A spin-6 Bose gas with collision energies 5, 6, 0, 7, 8, 7, 3: bounds for all particle numbers

N bosons of spin f = 6 share one spatial mode, so each has 13 states. With n_F the number of pairs of total spin F = 0, 2, 4, 6, 8, 10, 12,
H = 5 n₀ + 6 n₂ + 7 n₆ + 8 n₈ + 7 n₁₀ + 3 n₁₂.
Bound the ground-state energy E_N for every N, and the energy per pair e = lim 2E_N/N².

Bounds are rounded outwards (lower ones down, upper ones up), and the certificate's constant and x_F terms down. Gaps and percentages come from the printed numbers, and pair fractions are rounded to sum to 1.

The energy per pair is linear in the fractions x_F of pairs with each F, and any condensate bounds it from above. In one Zeeman state the x_F are squared Clebsch–Gordan coefficients, and the energies are about 3 for |6⟩, 4.913 for |5⟩, 5.699 for |4⟩, 5.742 for |3⟩, 4.402 for |2⟩, 4.900 for |1⟩ and 4.889 for |0⟩. The lowest has x = (0, 0, 0, 0, 0, 0, 1). Among all superpositions of two Zeeman states, the following have the two lowest interior minima. The state √p |3⟩ + √(1 − p) |1⟩ has at most 5.74208 p² + 4.90009 (1 − p)² + 5.17055 p(1 − p), which is at most 3.9208 at p = 0.423. The state √p |2⟩ + √(1 − p) |0⟩ has at most 4.40220 p² + 4.88854 (1 − p)² + 7.63420 p(1 − p), which is at most 4.1956 at p = 0.647. A search over all 13 amplitudes finds nothing below the best of these, so e ≤ 3.0000, with x ≈ (0, 0, 0, 0, 0, 0, 1.000).

For k = 1, …, 12, the rank-k multipole's square, N + 2 Σ R_k(F) n_F with the 6j symbol R_k(F) = 13{6 6 F; 6 6 k}, isn't negative. So G_k = Σ R_k(F) x_F ≥ −1/(N − 1), which tends to 0. Minimizing over the x_F under such conditions bounds e from below. Start from e ≥ 0 at x₄ = 1, and each time impose the violated one that gains most. Only the closest runners-up are named, and bounds come from the unrounded minima.
1. G₉ = (−9044 x₀ + 4522 x₂ − 3192 x₄ + 1505 x₆ + 2762 x₈ + 349 x₁₀ + 4 x₁₂)/9044 is −6/17 there. Imposing G₉ ≥ 0 gives e ≥ 2.4827, at x₂ = 12/29 and x₄ = 17/29. In its place, G₁ (which was −0.76) would give 1.4117, G₄ (which was −0.37) would give 1.3424 and G₆ (which was −0.27) would give 1.0548.
2. G₁₀ = (624036 x₀ − 222870 x₂ − 20976 x₄ + 254541 x₆ + 77694 x₈ + 4981 x₁₀ + 36 x₁₂)/624036 is −0.167 there. Imposing G₁₀ ≥ 0 gives e ≥ 2.9961, at x₂ ≈ 0.00004, x₄ ≈ 0.00131 and x₁₂ ≈ 0.99865. In its place, G₆ (which was −0.21) would give 2.9261, G₁ (which was −0.83) would give 2.7358 and G₃ (which was −0.21) would give 2.6623.
All 12 now hold. As Σ x_F = 1,
5 x₀ + 6 x₂ + 7 x₆ + 8 x₈ + 7 x₁₀ + 3 x₁₂ ≥ 2.99619 + 8.2 G₉ + 3.07 G₁₀ + 7.13381 x₀ + 0.00112 x₄ + 1.38702 x₆ + 2.11734 x₈ + 3.66287 x₁₀,
so for every N, 2.99619 N(N − 1) − 11.27 N ≤ 2E_N ≤ 3 N(N − 1). This certificate is rounded.

Unrounded, the best condensate has, for k ≤ 8, G₁ ≈ 0.86, G₂ ≈ 0.63, G₃ ≈ 0.39, G₄ ≈ 0.21, G₅ ≈ 0.092, G₆ ≈ 0.034, G₇ ≈ 0.010, G₈ ≈ 0.0024. Its excess of 0.00381 over 2.99619 comes from the certificate's terms (multiplier times value in the unrounded state), led by 8.2·0.000442 for G₉ (95%) and 3.07·5.77×10⁻⁵ for G₁₀ (5%).

Any q of the bosons have at least the q-particle ground energy, so that energy per pair also bounds e. It can be taken for the plain H, or after subtracting the best multiples of the G_k.
q | levels | e ≥, plain | e ≥, with G_k | gap | time
2 | 7 | 0.0000 | 2.9961 | 0.17% | 2 ms
3 | 25 | 1.9908 | 2.9968 | 0.14% | 0.1 s
4 | 86 | 2.6147 | 2.9979 | 0.091% | 0.3 s
6 | 676 | 2.9410 | 2.9993 | 0.030% | 1 s
Gaps are shares of 484/91 − 3.0000, the gain over the mean pair energy. So 2.9993 ≤ e ≤ 3.0000, with the lower bound from the row q = 6, whose own certificate isn't printed.

At finite N, the bounds on E_N are:
N | ≥ (same certificate) | ≥ (linear program at this N) | ≤ (diagonalization) | ≤ (condensate)
4 | −4.6 | 4.7 | 15.7 | 18.0
5 | 1.7 | 9.4 | 28.5 | 30.0
6 | 11.1 | 18.8 | 44.2 | 45.0
8 | 38.8 | 47.0 | 84.0 | 84.0
9 | 57.1 | 65.7 | 108.0 | 108.0